The shared deuteron in HCNHNCH⁺

In HCNHNCH⁺, let x be the part of the nuclei's displacement that changes sign when the deuteron moves from one N to the other, and y the accompanying part that does not, in mass-weighted units of 0.337 and 0.459 √u Å. In cm⁻¹, on the whole plane,

H = −148 ∂²/∂x² − 79.9 ∂²/∂y² + V(x) + 699(y − x²)², V = 280x² + 160.9x⁴.

The surface was fitted to MP2/def2-TZVPP energies near the valley, for |x| ≤ 1.25 (rms error 6 cm⁻¹); the rounded numbers define H. With other modes frozen and an approximate barrier, its splittings can be far from the molecule's. Bound the lowest levels that are even and odd in x, E₀ and E₁, and δ = E₁ − E₀. All claims are about this model, not about experiment.

Bounds, including intermediate ones and derived ones, are rounded outwards (lower ones down, upper ones up). Percentages and values of δ come from the printed numbers.

The valley y = x² has one minimum, at the centre. At each x, the motion in y is an oscillator with ground energy √(79.9·699) ≥ 236.326. Replacing it by that number lowers H (Brattsev and Epstein's form of the Born–Oppenheimer bound). The remaining −148 d²/dx² + V has certified levels above 246.651 and 799.831, so E₀ and E₁ are at least 482.977 and 1036.157.

The same oscillator state, f(x)exp(−a(y − x²)²/2) with a = √(699/79.9), gives Born and Huang's upper bounds. Its dependence on x adds 2·148·ax² ≤ 875.6x² to V, and the levels are at most 664.200 and 1545.938. Holding the Gaussian at y = 0.2 instead turns V into 27.96 + 0.4x² + 859.9x⁴, and gives 546.494 and 1275.454.

For a convergent lower bound, set aside 0.1 of the spring as a fixed oscillator:

699(y − x²)² = 69.9(y − 0.2)² + 629.1S² − (69.9/0.9)(x² − 0.2)², S = y − 0.2 − (x² − 0.2)/0.9.

V plus the negative term is about −18730.61 + 2808.07x² + 83.2333(x² − 15)². So H is two oscillators, with quanta 1289.3 and 149.47, plus squares. Bazley and Fox's S² ≥ SPS, with P the projector on products of N states in x, of one parity, and L in y, and the like for the other square, leaves a finite matrix. The upper ends are Ritz values in (N + 1) × (L + 1) states. Past 8 × 6, each row is the tightest on E₀ of three sizes tried.

N × L | E₀ | E₁ | δ | time
3 × 2 | [−9985, 582] | [−8698, 1229] | [−9280, 11214] | 30 ms
4 × 3 | [−7263, 576] | [−5978, 1193] | [−6554, 8456] | 30 ms
6 × 4 | [−1981, 549] | [−701, 1184] | [−1250, 3165] | 30 ms
8 × 6 | [524, 539] | [1153, 1172] | [614, 648] | 50 ms
8 × 11 | [534.05, 535.00] | [1166.35, 1166.80] | [631.3, 632.8] | 70 ms
8 × 19 | [534.7031, 534.7084] | [1166.6644, 1166.6666] | [631.9560, 631.9635] | 200 ms

This passes the adiabatic lower bound at 8 × 6. Relative to the zero-point energy 535, that bound is off by 9.7%, Born and Huang's by 24% and the fixed Gaussian's by 2.2%. For this model of HCNHNCH⁺ with a deuteron, the best bounds above give 631.9560 ≤ δ ≤ 631.9635. Differences of one-sided bounds are not bounds: the valley alone gives δ ≈ 553.18 (too low), Born and Huang's state gives δ ≈ 881.738 (too high) and the fixed Gaussian gives δ ≈ 728.96 (too high).

Gaps and ratios use the printed bounds unless stated. Intermediate decimals and uncertified values are each rounded from full precision.